Casimir bounds for Mn₁₂ as a 12-site fragment of the face-centred cubic lattice

Sites 1, 4…8, 10, 11 are Mn⁴⁺ (s = 3/2); sites 2, 3, 9, 12 are Mn³⁺ (s = 2). H = Σ J Sᵢ·Sⱼ over 18 bonds (model values, cm⁻¹):
J = 60 on 1–2, 2–6, 3–4, 3–7, 5–9, 6–9, 7–12, 8–12, 9–10, 11–12
J = 20 on 2–3
J = −20 on 1–5, 1–6, 4–7, 4–8, 6–10, 7–11, 10–11
Bound E₀, the lowest of its 4.1×10⁷ energies, by splitting H into solvable pieces.

Bounds, including those in the coupled state's steps, are rounded outwards (lower ones down, upper ones up). Gaps, the slack and its shares come from the printed numbers.

If H is a sum of pieces, E₀ is at least the sum of their lowest eigenvalues. S(A) sums the spins on the sites A, so S(A)² = Σ s(s+1) + 2Σ Sᵢ·Sⱼ. Two such spins of sizes a and b, coupled to c (written a ⊗ b → c), have S(A)·S(B) = [c(c+1) − a(a+1) − b(b+1)]/2. Images are under (1 4)(2 3)(5 8)(6 7)(9 12)(10 11).

Minimizing each bond, E₀ ≥ −10×60×(3/2)×(2 + 1) − 7×20×(3/2)×(3/2) − 20×2×(2 + 1) = −3135. That would need S₂·S(1,3,6) = −2×4.5 − 6 = −15, below its minimum −12.

A star is a site with some of its neighbours. A linear program shares the couplings among stars:
  10 S₂·S(1,3,6) ≥ −10×2×(5 + 1) = −120; likewise S₃·S(2,4,7)
  60 S₉·S(5,6,10) ≥ −60×2×(9/2 + 1) = −660; likewise S₁₂·S(7,8,11)
  50 S₂·S(1,6) ≥ −50×2×(3 + 1) = −400; likewise S₃·S(4,7)
  −20 S₁·S₅ ≥ −20×(3/2)×(3/2) = −45; likewise S₄·S₈
  −20 S₁·S₆ ≥ −20×(3/2)×(3/2) = −45; likewise S₄·S₇
  −20 S₆·S₁₀ ≥ −20×(3/2)×(3/2) = −45; likewise S₇·S₁₁
  −20 S₁₀·S₁₁ ≥ −20×(3/2)×(3/2) = −45
Pairs in several pieces get their full J: 50 + 10 = 60 on 1–2, 2–6; 2×10 = 20 on 2–3 (and pairs equivalent by symmetry). So E₀ ≥ −2×120 − 2×660 − 2×400 − 2×45 − 2×45 − 2×45 − 45 = −2675. Triangles such as S(1,2,6)² gain nothing. Bicliques such as S(1,9)·S(5,6) gain nothing.

S(A)², S(B)² and S(A)·S(B) commute, so mixed pieces are solvable too, bonded or not:
  −4.6 S(1,2,6)·S(3,10,11) + 5.7 S(1,2,6)² + 0.4 S(3,10,11)² is least at 0 ⊗ 0 → 0: −4.6×0 + 5.7×0 + 0.4×0 = 0 [2 images]
  12.2 S₂·S(1,3,6,10) + 1.9 S(1,3,6,10)² is least at 2 ⊗ 11/2 → 7/2: 12.2×(−13) + 1.9×35.75 = −90.675 [2 images]
  −20 S(1,10)·S(5,6) + 10 S(1,10)² − 10 S(5,6)² is least at 3 ⊗ 3 → 6: −20×9 + 10×12 − 10×12 = −180 [2 images]
  2.4 S₂·S(1,3,6) + 0.4 S(1,3,6)² is least at 2 ⊗ 5 → 3: 2.4×(−12) + 0.4×30 = −16.8 [2 images]
  60 S₉·S(5,6,10) + 10 S(5,6,10)² is least at 2 ⊗ 9/2 → 5/2: 60×(−11) + 10×24.75 = −412.5 [2 images]
  −8.4 S₁₀·S(1,2,6) + 3.2 S(1,2,6)² is least at 3/2 ⊗ 1 → 5/2: −8.4×1.5 + 3.2×2 = −6.2 [2 images]
  −10.8 S₁₀·S(1,6,11) + 2.3 S(1,6,11)² is least at 3/2 ⊗ 7/2 → 5: −10.8×5.25 + 2.3×15.75 = −20.475 [2 images]
  27.6 S₂·S(1,6) − 13.5 S(1,6)² is least at 2 ⊗ 3 → 1: 27.6×(−8) − 13.5×12 = −382.8 [2 images]
Pairs in several pieces get their full J: 27.6 + 12.2 + 11.4 + 6.4 + 2.4 = 60 on 1–2, 2–6; 3.8 + 0.8 − 4.6 = 0 on 1–3, 2–7, 2–11; 11.4 + 6.4 + 4.6 + 3.8 + 0.8 − 20 − 27 = −20 on 1–6; 20 + 3.8 − 4.6 − 8.4 − 10.8 = 0 on 1–10; 4.6 − 4.6 = 0 on 1–11, 6–11; 2×12.2 + 2×2.4 − 2×4.6 = 20 on 2–3; 12.2 + 0.8 − 4.6 − 8.4 = 0 on 2–10; 20 − 20 = 0 on 5–6, 5–10; 20 + 3.8 − 4.6 − 8.4 − 10.8 − 20 = −20 on 6–10; 2×0.8 − 2×10.8 = −20 on 10–11 (and pairs equivalent by symmetry). Subtract the squares' s(s+1) terms, 70×3.75 + 23.2×6 = 401.7. So E₀ ≥ −2×90.675 − 2×180 − 2×16.8 − 2×412.5 − 2×6.2 − 2×20.475 − 2×382.8 − 401.7 = −2620.6.

Any state's mean energy bounds E₀ from above. A collinear state with 2, 4, 7, 8, 9, 11 down frustrates 10–11 and gives −10×180 − 80 − 6×45 + 45 = −2105. In a coupled state Sᵢ acts as gᵢS(A) (projection theorem), with g = 1 at first. Joining A to B adds the energy K times the product S(A)·S(B), where K = Σ J gᵢgⱼ over the bonds between them:
  Align S(5,6,10) to 9/2: g = 1/3, inner bonds −20×2.25 = −45.
  Align S(7,8,11) to 9/2: g = 1/3, inner bonds −20×2.25 = −45.
  S(7,8,11) with S₁₂, 9/2 ⊗ 2 → 5/2: product (8.75 − 24.75 − 6)/2 = −11, K = 3×60×(1/3) = 60, energy −660; g scales by (24.75 − 11)/8.75 = 11/7 and −4/7.
  S₄ with S(7,8,11,12), 3/2 ⊗ 5/2 → 4: product (20 − 3.75 − 8.75)/2 = 3.75, K = −2×20×(11/21) = −440/21, energy −550/7; g scales by (3.75 + 3.75)/20 = 3/8 and 5/8.
  S(5,6,10) with S₉, 9/2 ⊗ 2 → 5/2: product (8.75 − 24.75 − 6)/2 = −11, K = 3×60×(1/3) = 60, energy −660; g scales by (24.75 − 11)/8.75 = 11/7 and −4/7.
  S₁ with S(5,6,9,10), 3/2 ⊗ 5/2 → 4: product (20 − 3.75 − 8.75)/2 = 3.75, K = −2×20×(11/21) = −440/21, energy −550/7; g scales by (3.75 + 3.75)/20 = 3/8 and 5/8.
  S(1,5,6,9,10) with S₂, 4 ⊗ 2 → 2: product (6 − 20 − 6)/2 = −10, K = 60×(3/8) + 60×(55/168) = 295/7, energy −2950/7; g scales by (20 − 10)/6 = 5/3 and −2/3.
  S₃ with S(4,7,8,11,12), 2 ⊗ 4 → 2: product (6 − 6 − 20)/2 = −10, K = 60×(3/8) + 60×(55/168) = 295/7, energy −2950/7; g scales by (6 − 10)/6 = −2/3 and 5/3.
  S(1,2,5,6,9,10) with S(3,4,7,8,11,12), 2 ⊗ 2 → 0: product (0 − 6 − 6)/2 = −6, K = 20×(−2/3)×(−2/3) − 20×(275/504)×(275/504) > 2.934, energy < −17.60.
So E₀ ≤ −2×45 − 2×660 − 2×550/7 − 2×2950/7 − 17.60 = −2427.6, with S = 0.

method | certified E₀ | relative gap to −2500.7
18 bonds | ≥ −3135.0 | 25%
+ 56 stars | ≥ −2675.0 | 7.0%
+ 4 triangles | ≥ −2675.0 | 7.0%
+ 2 bicliques | ≥ −2675.0 | 7.0%
16 pieces as above | ≥ −2620.6 | 4.8%
best mixed pieces found on pairs, ≤ 6 connected sites, stars or bicliques (0.9 s) | ≥ −2619.0 | 4.7%
SDP, ⟨O†O⟩ ≥ 0 for O linear in the spins (36 moments, <0.1 s) | ≥ −3360.1 | 34%
SDP, O quadratic (1167 moments, 2 s) | ≥ −2512.6 | 0.48%
collinear | ≤ −2105.0 | 16%
coupled | ≤ −2427.6 | 2.9%
matrix-product state (80 multiplets kept, S = 3, 2 s) | ≤ −2500.7 | 0

Uncertified ⟨Sᵢ·Sⱼ⟩, averaged over images, in the matrix-product state (coupled state in brackets): −3.97 (−3.75) on 1–2, 1.94 (1.96) on 1–5, 2.17 (1.96) on 1–6, −2.35 (−2.67) on 2–3, −3.59 (−3.27) on 2–6, −3.71 (−3.67) on 5–9, −3.34 (−3.67) on 6–9, 2.05 (2.25) on 6–10, −3.70 (−3.67) on 9–10, 0.45 (−1.79) on 10–11. The last split's slack, −2500.7 + 2620.6 = 119.9, divides among its pieces by how far their means in that state (from unrounded correlations) exceed their minima:
piece | mean | minimum | share with images
27.6 S₂·S(1,6) − 13.5 S(1,6)² | −368.4 | −382.8 | 24%
−4.6 S(1,2,6)·S(3,10,11) + 5.7 S(1,2,6)² + 0.4 S(3,10,11)² | 10.5 | 0 | 18%
12.2 S₂·S(1,3,6,10) + 1.9 S(1,3,6,10)² | −81.7 | −90.675 | 15%
60 S₉·S(5,6,10) + 10 S(5,6,10)² | −404.9 | −412.5 | 13%
−10.8 S₁₀·S(1,6,11) + 2.3 S(1,6,11)² | −13.7 | −20.475 | 11%
−20 S(1,10)·S(5,6) + 10 S(1,10)² − 10 S(5,6)² | −174.0 | −180 | 10%
−8.4 S₁₀·S(1,2,6) + 3.2 S(1,2,6)² | −3.0 | −6.2 | 5%
2.4 S₂·S(1,3,6) + 0.4 S(1,3,6)² | −14.3 | −16.8 | 4%